Relaxation rate of a birth–death process with self-repressed production

A count n = 0, 1, 2, … rises by one at rate b(n) = 0.25n(n − 1) + 20/(n + 5) (pairwise autocatalysis + self-repressed production) and falls by one at rate d(n) = 0.05n(n − 1)(n − 2) + 16 min(n, 2) (three-body loss + service). Bound the generator's gap Δ, with no cut-off on n.

Bounds are rounded outwards (lower ones down, upper ones up), and the constant B in Hardy's inequality is rounded up. Percentages come from the printed bounds.

For any observable f, the differences f(n+1) − f(n) decay under a tridiagonal matrix whose row n is −d(n), a(n) = b(n) + d(n+1), −b(n+1). Constants drop out, so its lowest level is Δ. A positive trial vector with successive ratios v(n) gives Chen's Barta-type bound Δ ≥ inf κ(n), κ = a(n) − d(n)/v(n−1) − b(n+1)v(n).
With v = 1, κ = (3n⁴ + 20n³ − 53n² − 390n + 400)/[20(n + 5)(n + 6)] for n ≥ 2, and runs 50/3, 671/42, −12/35, −29/90, 1/45, 15/22, …. Its least value is at n = 2, and gives no bound.
With v = 9/5, κ = (4n⁵ + 23n⁴ − 256n³ + 335n² + 20930n + 66000)/[180(n + 5)(n + 6)] for n ≥ 2, and runs 14, 20.4, 10.7, 887/90, 413/45, 8.78, 8.81, 9.39, …. Its least value is at n = 5, so Δ ≥ 8.78.

From π(n+1)/π(n) = b(n)/d(n+1), the equilibrium π runs 0.782, 0.195, 0.020, 0.0021, …, with median 0. Hardy's inequality gives Δ ≥ 1/(4B), where B is the largest product of a tail's probability and the resistance Σ1/(πb) between it and the median. From the unrounded π, the largest is 0.218 × 0.320 for n ≥ 1. So Δ ≥ 1/(4 × 0.0698) ≥ 3.58.

To force κ ≥ x, take p(n) = b(n+1)v(n) from the pivots p(n) = a(n) − x − b(n)d(n)/p(n−1):
n | b | d | a | p at x = 12.8, rounded down | at 12.9, up
0 | 4 | 0 | 20 | 7.2 | 7.1
1 | 10/3 | 16 | 106/3 | 15.12 | 14.93
2 | 47/14 | 32 | 1248/35 | 15.75 | 15.57
3 | 4 | 32.3 | 37.2 | 16.19 | 16.01
4 | 47/9 | 33.2 | 362/9 | 16.71 | 16.5
5 | 7 | 35 | 45 | 17.53 | 17.26
6 | 205/22 | 38 | 570/11 | 18.81 | 18.41
7 | 73/6 | 42.5 | 1829/30 | 20.67 | 19.98
8 | 202/13 | 48.8 | 4728/65 | 23.25 | 21.89
9 | 136/7 | 57.2 | 612/7 | 26.83 | 23.77
10 | 143/6 | 68 | 316/3 | 32.12 | 24.26
11 | 28.75 | 81.5 | 126.75 | 41 | 17.27
12 | 581/17 | 98 | 12918/85 | – | −54.86
As p(11) ≥ b(12), continue with v = 1. Then κ(12 + j) − 12.8 ≥ (3j⁴ + 164j³ + 3003j² + 18754j + 6520)/[20(j + 17)(j + 18)] ≥ 0, so Δ ≥ 12.8. The pivot −54.86 shows that a finite block has a level at or below 12.9, so Δ ≤ 12.9.

The same two tests, with x optimized:
pivots kept | tail v | Δ ≥ | Δ ≤ | width over the best upper bound | seconds
3 | 11/6 | 8.78 | 16.2 | 58% | 0.1
5 | 11/6 | 8.78 | 15.2 | 50% | 0.1
8 | 11/7 | 11.1 | 13.9 | 22% | 0.1
10 | 8/7 | 12.792 | 13.20 | 3.2% | 0.1
13 | 1 | 12.8429 | 12.877 | 0.27% | 0.1
15 | 1 | 12.8458 | 12.8501 | 0.033% | 0.1
18 | 1 | 12.8464 | 12.8466 | 0.0016% | 0.2

So 12.8464 ≤ Δ ≤ 12.8466, a width of 0.0016% of the upper bound. Hardy reaches 28% of that bound, and v = 9/5 reaches 68%. The test function n has ⟨b⟩/Var n ≈ 3.86/0.242, about 1.24 times that bound (uncertified).